Two-electron density-matrix bounds for methyl hydroperoxide (CH₃OOH), (8e, 8o)

The model geometry is Cs, with these bond lengths in Å: C–O1 1.40; O1–O2 1.43; C–H1, C–H2 1.09; C–H3 1.09; O2–H4 0.97. Angles: O2–O1–C 109°, H3–C–O1 104°, H1–C–O1 111°, H4–O2–O1 102°. Dihedrals: H1–C–O1–O2 61°, O2–O1–C–H3 180°, H4–O2–O1–C 180°. H is the Coulomb Hamiltonian of 8 electrons in the 8 natural orbitals of a ¹A′ CASSCF/cc-pVDZ solution, with 9 inner orbitals (7 a′, 2 a″) kept full. This finite model is defined by its integrals in double precision, and its lower bounds say nothing about the continuum.

Orbitals (Cs labels; main atomic weights):
1 (a′): σ(C–O, C–H); H1/H2 1s 32%, C 2s 28%, C 2p 20%
2 (a′): σ(O2–H4); O2 2p 41%, H4 1s 18%, C 2p 13%
3 (a″): σ(C–H1, C–H2); C 2p 54%, H1/H2 1s 45%
4 (a′): σ(C–O1); O1 2p 41%, C 2p 23%, O2 2p 20%
5 (a′): σ*(C–O1); C 2p 29%, C 2s 28%, O1 2p 21%
6 (a′): σ*(O2–H4); H4 1s 60%, O2 2p 22%
7 (a″): σ*(C–H1, C–H2); H1/H2 1s 52%, C 2p 38%
8 (a′): σ*(C–O, C–H); H1/H2 1s 43%, C 2p 35%

The determinant Φ with occupations |22220000⟩ lies at −189.8134 hartree. E is H's lowest singlet eigenvalue, in millihartree (mEh) from there, and −E will be called the correlation energy. How closely does each positivity condition bound E, and what does it forbid?

Energy bounds are rounded outwards (lower ones down, upper ones up). The gaps and percentages that follow come from the printed numbers, and are rounded down where marked ≥.

⟨H⟩ is linear in the one- and two-electron density matrices (the moments), so its minimum under conditions that every state obeys is a lower bound, here certified in interval arithmetic. The minimizing moments are called the optimum. With annihilators a, occupations n = a†a and their total N, ⟨B†B⟩ ≥ 0 for any linear combination B of monomials aa (D), a†a† (Q) or a†a (G). For aaa (T1) or a†aa (T2), the three-electron terms cancel in ⟨B†B + BB†⟩ ≥ 0. The moments are spin-invariant, and obey the sum rules ⟨X(N − 8)⟩ = ⟨XS_z⟩ = 0 for X = 1 or a†a. So the 8 electrons form 10 singlet and 18 triplet pairs, as do the 8 holes. The 616 distinct moments fill blocks of these sizes.
operators | A′ | A″
D, Q, spin 0 | 24 | 12
D, Q, spin 1 | 16 | 12
G, spin 0 | 40 | 24
G, spin 1 | 40 | 24
T1, spin 1/2 | 94 | 74
T1, spin 3/2 | 26 | 30
T2, spin 1/2 | 288 | 224
T2, spin 3/2 | 120 | 104

H couples Φ by V = 122 mEh to a function with occupations |22020020⟩ that lies Δ = 1790 above it, so those two alone reach about Δ/2 − √(V² + Δ²/4) = −8.3. Full CI (924 ¹A′ functions) gives a state Ψ with the leading weights |22220000⟩ 0.960, |22020020⟩ 0.0043, |21210200⟩ 0.0041, |20220200⟩ 0.0038, |22202000⟩ 0.0036, |12120011⟩ 0.0033 and occupations 1.984, 1.980, 1.979, 1.976, 0.023, 0.021, 0.019, 0.018. Ψ proves E ≤ −82.6494 and is numerically exact, so a lower bound's gap to that is its own slack. Among cheaper upper bounds, CISD (87 functions) gives −80.0, CISDT (299 functions) gives −80.2 and CISDTQ (625 functions) gives −82.614.

In the ladder, Pauli caps each spin orbital at one electron. An eigenvalue is the least value of a condition's mean square over B with coefficients of norm 1, and the last column has those below −10⁻⁵ of the next two conditions, at each optimum.
conditions | E ≥ | gap | gap over −E | seconds | eigenvalues
D | −4589 | 4506.3506 | 5452% | 0.1 | Q −3.0, G −12
D+Pauli | −2980 | 2897.3506 | 3506% | 0.1 | Q −1.0, G −6.0
DQ | −233.1 | 150.4506 | 182% | 0.1 | G −0.49, T1 −0.091
DG | −88.34 | 5.6906 | 6.9% | 0.2 | Q −0.020, T1 −0.015
DQG | −86.67 | 4.0206 | 4.9% | 0.3 | T1 −0.0030, T2 −0.0092
DQG+T1 | −83.305 | 0.6556 | 0.79% | 0.6 | T2 −0.0040
DQG+T2 | −82.7037 | 0.0543 | 0.066% | 3.7 | –
DQG+T1+T2 | −82.7034 | 0.0540 | 0.065% | 4.3 | –

D alone lets orbital 1 [σ(C–O, C–H)] hold 3.51 electrons, and Pauli closes 36% of the D gap.

The D+Pauli optimum violates Q, for example on orbital 2 [σ(O2–H4)]. For B = a†₂↑a†₂↓, B†B = (1−n₂↑)(1−n₂↓) = 1 − n₂↑ − n₂↓ + n₂↑n₂↓ has the mean 0.005 in Ψ, but −0.733 in that optimum. In all, Q closes 95% of the D+Pauli gap. Imposing this inequality alone gives E ≥ −2963, or 0.6% of the gain from Q.

The DQ optimum violates G, for example on orbitals 1 [σ(C–O, C–H)], 3 [σ(C–H1, C–H2)], 5 [σ*(C–O1)] and 7 [σ*(C–H1, C–H2)]. Take B₁ = a†₇↑a₃↑, B₂ = a†₃↓a₇↓ and B₃ = a†₁↑a₅↑.
rounded mean of | Ψ | DQ
B₁†B₁ = n₃↑(1−n₇↑) = n₃↑ − n₃↑n₇↑ | 0.988 | 0.968
B₂†B₂ = (1−n₃↓)n₇↓ = n₇↓ − n₃↓n₇↓ | 0.008 | 0.032
B₃†B₃ = (1−n₁↑)n₅↑ = n₅↑ − n₁↑n₅↑ | 0.003 | 0.029
B₁†B₂ = a†₃↑a₇↑a†₃↓a₇↓ = a†₃↑a†₃↓a₇↓a₇↑ | −0.066 | −0.195
B₁†B₃ = a†₃↑a₇↑a†₁↑a₅↑ = a†₁↑a†₃↑a₇↑a₅↑ | −0.009 | −0.130
B₂†B₃ = a†₇↓a₃↓a†₁↑a₅↑ = −a†₁↑a†₇↓a₅↑a₃↓ | 0.002 | 0.001
For B = B₁ + 3B₂ + 2B₃, the last column gives ⟨B†B⟩ = 0.968 + 9×0.032 + 4×0.029 − 6×0.195 − 4×0.130 + 12×0.001 = −0.306, against 0.664 in Ψ. In all, G closes 97% of the DQ gap. Imposing this 3×3 block alone gives E ≥ −230.8, or 1.6% of the gain from G. All of G on these 4 orbitals gives E ≥ −221.6, or 7.9% of that gain.

The DG optimum violates Q, for example on orbitals 1 [σ(C–O, C–H)], 4 [σ(C–O1)] and 5 [σ*(C–O1)]. Take B₁ = a†₅↑a†₅↓, B₂ = a†₄↑a†₄↓ and B₃ = a†₁↑a†₁↓.
rounded mean of | Ψ | DG
B₁†B₁ = (1−n₅↑)(1−n₅↓) = 1 − n₅↑ − n₅↓ + n₅↑n₅↓ | 0.9852 | 0.9857
B₂†B₂ = (1−n₄↑)(1−n₄↓) = 1 − n₄↑ − n₄↓ + n₄↑n₄↓ | 0.0065 | 0.0054
B₃†B₃ = (1−n₁↑)(1−n₁↓) = 1 − n₁↑ − n₁↓ + n₁↑n₁↓ | 0.0028 | 0.0003
B₁†B₂ = a₅↓a₅↑a†₄↑a†₄↓ = a†₄↑a†₄↓a₅↓a₅↑ | −0.0604 | −0.0612
B₁†B₃ = a₅↓a₅↑a†₁↑a†₁↓ = a†₁↑a†₁↓a₅↓a₅↑ | −0.0286 | −0.0431
B₂†B₃ = a₄↓a₄↑a†₁↑a†₁↓ = a†₁↑a†₁↓a₄↓a₄↑ | 0.0018 | −0.0024
For B = B₁ + 5B₂ + 7B₃, the last column gives ⟨B†B⟩ = 0.9857 + 25×0.0054 + 49×0.0003 − 10×0.0612 − 14×0.0431 − 70×0.0024 = −0.2480, against 0.4065 in Ψ. In all, Q closes 29% of the DG gap. Imposing this 3×3 block alone gives E ≥ −88.32, or 1.2% of the gain from Q. All of Q on these 3 orbitals gives E ≥ −88.26, or 4.8% of that gain.

The DQG optimum violates T1, for example on orbitals 1 [σ(C–O, C–H)], 2 [σ(O2–H4)], 4 [σ(C–O1)] and 5 [σ*(C–O1)]. Take B₁ = a₅↑a₄↑a₂↑ and B₂ = a₅↑a₄↑a₁↑ (braces are anticommutators).
rounded mean of | Ψ | DQG
{B₁†, B₁} = n₂↑n₄↑n₅↑ + (1−n₂↑)(1−n₄↑)(1−n₅↑) = 1 − n₂↑ − n₄↑ − n₅↑ + n₂↑n₄↑ + n₂↑n₅↑ + n₄↑n₅↑ | 0.0038 | 0.0029
{B₂†, B₂} = n₁↑n₄↑n₅↑ + (1−n₁↑)(1−n₄↑)(1−n₅↑) | 0.0021 | 0.0005
{B₁†, B₂} = [n₄↑n₅↑ − (1−n₄↑)(1−n₅↑)]a†₂↑a₁↑ = −(1 − n₄↑ − n₅↑)a†₂↑a₁↑ | −0.0009 | −0.0022
In the last column the cross term's size exceeds the Cauchy–Schwarz limit √(0.0029×0.0005) = 0.0012. For B = B₁ + 2B₂, ⟨B†B + BB†⟩ = 0.0029 + 4×0.0005 − 4×0.0022 = −0.0039, against 0.0086 in Ψ. In all, T1 closes 84% of the DQG gap. Imposing this 2×2 block alone gains next to nothing. All of T1 on these 4 orbitals gives E ≥ −86.65, or 0.6% of the gain from T1.

The DQG optimum violates T2, for example on orbitals 1 [σ(C–O, C–H)], 2 [σ(O2–H4)], 4 [σ(C–O1)], 5 [σ*(C–O1)] and 6 [σ*(O2–H4)]. Take B₁ = a†₆↓a₅↑a₂↑, B₂ = a†₆↓a₅↑a₁↑ and B₃ = a†₆↓a₅↑a₄↑.
rounded mean of | Ψ | DQG
{B₁†, B₁} = n₂↑n₅↑(1−n₆↓) + (1−n₂↑)(1−n₅↑)n₆↓ = n₆↓ + n₂↑n₅↑ − n₂↑n₆↓ − n₅↑n₆↓ | 0.0164 | 0.0127
{B₂†, B₂} = n₁↑n₅↑(1−n₆↓) + (1−n₁↑)(1−n₅↑)n₆↓ | 0.0088 | 0.0058
{B₃†, B₃} = n₄↑n₅↑(1−n₆↓) + (1−n₄↑)(1−n₅↑)n₆↓ | 0.0085 | 0.0057
{B₁†, B₂} = [n₅↑(1−n₆↓) − (1−n₅↑)n₆↓]a†₂↑a₁↑ = (n₅↑ − n₆↓)a†₂↑a₁↑ | 0.0011 | −0.0002
{B₁†, B₃} = [n₅↑(1−n₆↓) − (1−n₅↑)n₆↓]a†₂↑a₄↑ = (n₅↑ − n₆↓)a†₂↑a₄↑ | −0.0073 | −0.0052
{B₂†, B₃} = [n₅↑(1−n₆↓) − (1−n₅↑)n₆↓]a†₁↑a₄↑ = (n₅↑ − n₆↓)a†₁↑a₄↑ | −0.0047 | −0.0056
For B = B₁ + 2B₂ + 2B₃, the last column gives ⟨B†B + BB†⟩ = 0.0127 + 4×0.0058 + 4×0.0057 − 4×0.0002 − 4×0.0052 − 8×0.0056 = −0.0077, against 0.0232 in Ψ. In all, T2 closes 99% of the DQG gap. Imposing this 3×3 block alone gains next to nothing. All of T2 on these 5 orbitals gives E ≥ −86.56, or 2.8% of the gain from T2.

The DQG+T1 optimum violates T2, for example on orbitals 3 [σ(C–H1, C–H2)], 5 [σ*(C–O1)], 7 [σ*(C–H1, C–H2)] and 8 [σ*(C–O, C–H)]. Take B₁ = a†₃↓a₇↑a₃↑, B₂ = a†₈↓a₈↑a₇↑ and B₃ = a†₅↓a₇↑a₅↑.
rounded mean of | Ψ | DQG+T1
{B₁†, B₁} = n₃↑(1−n₃↓)n₇↑ + (1−n₃↑)n₃↓(1−n₇↑) = n₃↓ − n₃↑n₃↓ + n₃↑n₇↑ − n₃↓n₇↑ | 0.002615 | 0.002592
{B₂†, B₂} = n₇↑n₈↑(1−n₈↓) + (1−n₇↑)(1−n₈↑)n₈↓ | 0.002342 | 0.002262
{B₃†, B₃} = n₅↑(1−n₅↓)n₇↑ + (1−n₅↑)n₅↓(1−n₇↑) | 0.002195 | 0.001945
{B₁†, B₂} = −[n₇↑ + (1−n₇↑)]a†₃↑a†₈↓a₈↑a₃↓ = −a†₃↑a†₈↓a₈↑a₃↓ | −0.000824 | −0.000871
{B₁†, B₃} = [n₇↑ + (1−n₇↑)]a†₃↑a†₅↓a₅↑a₃↓ = a†₃↑a†₅↓a₅↑a₃↓ | 0.000350 | 0.000457
{B₂†, B₃} = −[n₇↑ + (1−n₇↑)]a†₅↓a†₈↑a₈↓a₅↑ = −a†₅↓a†₈↑a₈↓a₅↑ | 0.001757 | 0.001777
For B = B₁ + 2B₂ − 2B₃, the last column gives ⟨B†B + BB†⟩ = 0.002592 + 4×0.002262 + 4×0.001945 − 4×0.000871 − 4×0.000457 − 8×0.001777 = −0.000108, against 0.002011 in Ψ. In all, T2 closes 92% of the DQG+T1 gap. Imposing this 3×3 block alone gains next to nothing. All of T2 on these 4 orbitals gains next to nothing.

The optima's moments, here and above, are uncertified. In this selection, n with no arrow counts both spins, and S is an orbital's spin.
rounded mean of | Ψ | DQG+T1+T2 | DQG+T1 | DQG | DQ
n₁ | 1.984 | 1.984 | 1.984 | 1.981 | 1.940
n₂ | 1.980 | 1.980 | 1.980 | 1.980 | 1.959
n₃ | 1.979 | 1.979 | 1.979 | 1.978 | 1.936
n₄ | 1.976 | 1.976 | 1.976 | 1.975 | 1.943
n₅ | 0.023 | 0.023 | 0.024 | 0.023 | 0.064
n₆ | 0.021 | 0.021 | 0.021 | 0.021 | 0.030
n₇ | 0.019 | 0.019 | 0.019 | 0.022 | 0.064
n₈ | 0.018 | 0.018 | 0.019 | 0.020 | 0.064
a†₇↑a†₇↓a₃↓a₃↑ | −0.066 | −0.066 | −0.067 | −0.072 | −0.195
a†₆↑a†₆↓a₂↓a₂↑ | −0.062 | −0.062 | −0.062 | −0.063 | −0.097
a†₅↑a†₅↓a₄↓a₄↑ | −0.060 | −0.060 | −0.061 | −0.059 | −0.107
S₂·S₄ | −0.005 | −0.005 | −0.004 | −0.004 | −0.012

So −82.7034 ≤ E ≤ −82.6494. CISD provably holds at least 80.0/86.67 ≥ 92.3% of the correlation energy by DQG, and 80.0/82.7034 ≥ 96.7% by DQG+T1+T2.